5-state Potts model on the hcp lattice, with J₁, J₁′ and J₂

The infinite hcp lattice consists of the integer points (x, y, z) with x − y ≡ 0 mod 3 for even z and x − y ≡ 1 mod 3 for odd z, with metric R² = x² + xy + y² + 2z². Each site has one of 5 colours s, and H = Σ J δ(sᵢ, sⱼ), counting each pair once, with couplings labelled by symmetry class.

class | R² | example | pairs per site
1 | 3 | (0,0,0) to (1,1,0), Δz = 0 | 3
1′ | 3 | (0,0,0) to (1,0,1), Δz = ±1 | 3
2 | 6 | (0,0,0) to (0,2,1) | 3

Bound the ground-state energy per site, E₀, for (J₁, J₁′, J₂) = (5, −3, −1), (8, −9, 4) and (3, −2, 1).

With spatial averages P = ⟨δ(sᵢ, sⱼ)⟩, the energy per site is E = 3J₁P₁ + 3J₁′P₁′ + 3J₂P₂. An inequality that holds in every state of a small cluster can be averaged over all the cluster's symmetry images. That makes it a linear constraint on these moments in any configuration, periodic or not. Below, a, b, c, … are the values on a cluster's sites, in order, and brackets give the classes of their pairs. Each step adds a constraint that the last optimum violates, and minimizes E again. The steps were picked from a wider search, with the final certificate known.

For (5, −3, −1), E = 15P₁ − 9P₁′ − 3P₂. Term by term, E ≥ −12 at the moments (P₁, P₁′, P₂) = (0, 1, 1).
On the equilateral triangle a (0,0,0), b (1,1,0), c (1,0,1) [ab in class 1; ac, bc in 1′], weights 1, 1, −1 give ⟨Σ N²⟩ = 3 + 2P₁ − 4P₁′ ≥ 1, or L₁ = 1 + P₁ − 2P₁′ ≥ 0. Here N is the total weight of the sites of one colour, and 5 integers with a given sum have the least Σ N² when as equal as possible. It was −1 at the last optimum; now linear programming gives E ≥ −15/2 at (0, 1/2, 1).
On the right triangle a (0,0,0), b (1,1,0), c (0,2,1) [ab in 1; bc in 1′; ac in 2], weights 1, 1, −1 give ⟨Σ N²⟩ = 3 + 2P₁ − 2P₁′ − 2P₂ ≥ 1, or L₂ = 1 + P₁ − P₁′ − P₂ ≥ 0. It was −1/2; now E ≥ −6 at (0, 1/2, 1/2).
On the tetrahedron a (0,0,0), b (1,1,0), c (−1,2,0), d (1,0,1) [ab, ac, bc in 1; ad, bd in 1′; cd in 2], weights 1, 1, 1, −1 give ⟨Σ N²⟩ = 4 + 6P₁ − 4P₁′ − 2P₂ ≥ 1+1, or L₃ = 1 + 3P₁ − 2P₁′ − P₂ ≥ 0. It was −1/2; now E ≥ −9/2 at (0, 1/2, 0).
On the regular tetrahedron a (2,−1,0), b (0,0,0), c (1,1,0), d (1,0,1) [ab, ac, bc in 1; ad, bd, cd in 1′], weights 1, 1, 1, −1 give ⟨Σ N²⟩ = 4 + 6P₁ − 6P₁′ ≥ 1+1, or L₄ = 1 + 3P₁ − 3P₁′ ≥ 0. It was −1/2; now E ≥ −4 at (0, 1/3, 1/3).
The certificate is E + 4 = 3L₃ + L₄ + 3P₁, in which no term is negative. From above, a search of periodic cells suggests colour 1 where x + y ≡ 0 mod 3; colour 2 for 2; otherwise colour 3 (6-site cell). Per cell 0 of 18, 6 of 18 and 6 of 18 pairs are alike, which matches the optimum, so E₀ = −4.
Relative to the ordering energy (a uniformly random configuration’s energy minus this one’s), 3/5 + 4 = 23/5, the gap went 174%, 76%, 43%, 11%, 0, and dropping one constraint reopens it to 22% (L₃) or 11% (L₄). For general couplings the multipliers are −3J₂ on L₃, 2J₂ − J₁′ on L₄ and 3J₁ + 3J₁′ + 3J₂ on P₁. Varying J₁′ alone, the proof holds for −4 ≤ J₁′ ≤ −2. Above −2 the structure is beaten by colour 1 at (0,0,0), (0,2,1); colour 2 at (0,3,0), (2,1,1); colour 3 at (1,1,0), (1,3,1); otherwise colour 4, with periods (0,0,2), (2,2,0), (−2,4,0) (8-site cell), with moments (0, 0, 1).

For (8, −9, 4), E = 24P₁ − 27P₁′ + 12P₂. With L₁ to L₄, E ≥ −10 at (1/3, 2/3, 0).
The certificate is E + 10 = 3L₁ + 7L₄ + 12P₂. Take colour 1 where x + y + z ≡ 0 mod 2; otherwise colour 2 (4-site cell). Per cell 4 of 12, 8 of 12 and 0 of 12 pairs are alike, which matches the optimum, so E₀ = −10.
Relative to the ordering energy, 9/5 + 10 = 59/5, dropping one constraint reopens the gap to 8.5% (L₁) or 30% (L₄). The simpler choice of colour 1 everywhere has moments (1, 1, 1), so the certificate's nonzero terms are L₄ = 1 and P₂ = 1, and it lies 7·1 + 12·1 = 19 above the lower bound.

For (3, −2, 1), E = 9P₁ − 6P₁′ + 3P₂. With L₁ to L₄, E ≥ −2 at (0, 1/3, 0).
The certificate is E + 2 = 2L₄ + 3P₁ + 3P₂. Take colour 1 at (0,0,0), (1,3,1); colour 2 at (0,3,0), (1,0,1); colour 3 at (3,0,0), (2,1,1); otherwise colour 4, with periods (0,0,2), (2,2,0), (−2,4,0) (8-site cell). Per cell 0 of 24, 8 of 24 and 0 of 24 pairs are alike, which matches the optimum, so E₀ = −2.
Relative to the ordering energy, 6/5 + 2 = 16/5, dropping one constraint reopens the gap to 31% (L₄). As P₁′ = 1/3 − (1/3)L₄ + P₁, any configuration within ε of E₀ has 1/3 − (1/6)ε ≤ P₁′ ≤ 1/3 + (1/3)ε.

The searches whose results were kept took under 0.01 s, with candidate clusters and inequalities already listed.